Coupled CH₃ and CD₃ tops in 3,3-dimethyldioxirane

In 3,3-dimethyldioxirane (SMILES CC1(C)OO1), top 1 is a CH₃ on C and top 2 a CD₃ on C. Let φᵢ be top i's angle from the potential's minimum, right-handed about the bond that points out to it. With pᵢ = −i∂/∂φᵢ, yᵢ = 1 − cos 3φᵢ and sᵢ = sin 3φᵢ, the model on the torus is, in cm⁻¹,

H = 5.41p₁² + 2.82p₂² − 0.19p₁p₂ + 453y₁ + 453y₂ + 74y₁y₂ − 86s₁s₂.

The potential was fitted to MP2/def2-TZVP energies of relaxed structures (rms error 10 cm⁻¹), and the kinetic terms come from the moments of inertia; the rounded numbers define H. Each pᵢ is conserved modulo 3. Let E(σ₁,σ₂) be the lowest level with pᵢ ≡ σᵢ, and bound E(0,0), E(1,0), E(0,1), E(1,1) and E(1,−1) well enough to order them. All claims are about this model, not about experiment.

Bounds, including derived ones and the separated tops' levels, are rounded outwards (lower ones down, upper ones up), unless marked ≈. The percentage comes from the printed numbers.

First separate the tops, using −0.19p₁p₂ ≥ −0.095(p₁² + p₂²), 74y₁y₂ ≥ 0 and −86s₁s₂ ≥ −43(s₁² + s₂²). Then H ≥ h₁ + h₂, with h₁ = 5.315p₁² + 453y₁ − 43s₁² and h₂ = 2.725p₂² + 453y₂ − 43s₂². Plane waves with a bounded tail give their two lowest levels from below: h₁ has 92.483 and 274.362 for σ = 0, and 92.484 and 274.358 for σ = ±1; h₂ has 66.51 and 198.139 for σ = 0, and 66.51 and 198.139 for σ = ±1. The sum of the two tops' lowest levels bounds a sector's lowest level. The smaller sum with one top excited, β, bounds its next level.

sector | separable bound | β
(0,0) | 158.993 | 290.622
(1,0) | 158.994 | 290.623
(0,1) | 158.993 | 290.622
(1,1) | 158.994 | 290.623
(1,−1) | 158.994 | 290.623

Against the upper bound E(0,0) ≤ 176.346729 found below, this is 17.4 too low (9.9% of E(0,0), in 300 ms), whereas the product state closest to the last Ritz vector below gives E(0,0) ≤ 176.79, 0.44 higher. Switching on one coupling at a time (uncertified), −0.19p₁p₂ moves the level by −0.012 and leaves a slack of 2.1; 74y₁y₂ moves the level by 0.71 and leaves a slack of 0.71; −86s₁s₂ moves the level by −0.62 and leaves a slack of 15.

In waves with pᵢ = σᵢ + 3kᵢ, the diagonal is the kinetic energy plus 980, and the elements for a step in (p₁, p₂) are −263.5 for ±(3, 0), −263.5 for ±(0, 3), 40 for ±(3, 3) and −3 for ±(3, −3). Keep |kᵢ| ≤ M. The Ritz vector's mean and variance, evaluated exactly, go into Temple's inequality with β. In the table it first beats the separable bound at M = 3, where it is 178.65 − 1676.7/(290.622 − 178.65) ≈ 163.7 for E(0,0). Differences between sectors are taken before the levels' bounds are rounded.

M | E(0,0) | E(1,0) − E(0,0) | E(0,1) − E(0,0) | E(1,1) − E(1,−1) | time
1 | no bound | no bound | no bound | no bound | 7 ms
2 | [78, 198] | [−126, 121] | [−123, 121] | [−132, 132] | 20 ms
3 | [163, 179] | [−17, 16] | [−17, 16] | [−19, 19] | 30 ms
4 | [175.1, 176.6] | [−1.5, 1.4] | [−1.7, 1.4] | [−1.9, 1.9] | 50 ms
5 | [176.281, 176.354] | [−0.08, 0.08] | [−0.11, 0.08] | [−0.12, 0.12] | 70 ms
6 | [176.3445, 176.3469] | [−0.0024, 0.0024] | [−0.0040, 0.0025] | [−0.0042, 0.0042] | 100 ms
7 | [176.346683, 176.346732] | [0.000010, 0.000107] | [−10×10⁻⁵, 6×10⁻⁵] | [−10×10⁻⁵, 10×10⁻⁵] | 100 ms
8 | [176.346728, 176.346729] | [5.85×10⁻⁵, 5.98×10⁻⁵] | [−1.4×10⁻⁶, 0.8×10⁻⁶] | [−1.5×10⁻⁶, 1.5×10⁻⁶] | 200 ms
9 | [176.346728, 176.346729] | [5.9155×10⁻⁵, 5.9168×10⁻⁵] | [4.7×10⁻⁸, 6.9×10⁻⁸] | [−1.5×10⁻⁸, 1.5×10⁻⁸] | 300 ms
10 | [176.346728, 176.346729] | [5.9161×10⁻⁵, 5.9162×10⁻⁵] | [6.225×10⁻⁸, 6.240×10⁻⁸] | [−1.1×10⁻¹⁰, 1.1×10⁻¹⁰] | 300 ms
11 | [176.346728, 176.346729] | [5.9161×10⁻⁵, 5.9162×10⁻⁵] | [6.2352×10⁻⁸, 6.2353×10⁻⁸] | [−6×10⁻¹³, 5×10⁻¹³] | 400 ms
12 | [176.346728, 176.346729] | [5.9161×10⁻⁵, 5.9162×10⁻⁵] | [6.2352×10⁻⁸, 6.2353×10⁻⁸] | [−3.81×10⁻¹⁴, −3.44×10⁻¹⁴] | 600 ms
13 | [176.346728, 176.346729] | [5.9161×10⁻⁵, 5.9162×10⁻⁵] | [6.2352×10⁻⁸, 6.2353×10⁻⁸] | [−3.6260×10⁻¹⁴, −3.6250×10⁻¹⁴] | 700 ms

The sign of E(1,0) − E(0,0) is fixed at M = 7, the sign of E(0,1) − E(0,0) is fixed at M = 9 and the sign of E(1,1) − E(1,−1) is fixed at M = 12. The last row's bounds also put E(1,0) − E(0,1) in [5.9099×10⁻⁵, 5.9100×10⁻⁵] and E(1,1) − E(1,0) in [6.2352×10⁻⁸, 6.2353×10⁻⁸], so the order in 3,3-dimethyldioxirane is E(0,0) < E(0,1) < E(1,0) < E(1,1) < E(1,−1). The splitting E(1,0) − E(0,0) is 1.7736 to 1.7737 MHz. For independent tops the splittings would add; here the mean of E(1,±1) departs from that by an amount in [6.00×10⁻¹⁴, 6.01×10⁻¹⁴]. Alone, and uncertified, −0.19p₁p₂ would make E(1,1) − E(1,−1) equal to −4.2×10⁻¹⁴, and −86s₁s₂ to 2.7×10⁻¹⁵.

Gaps and ratios use the printed bounds unless stated. Intermediate decimals and uncertified values are each rounded from full precision. The conclusions use the row M = 13.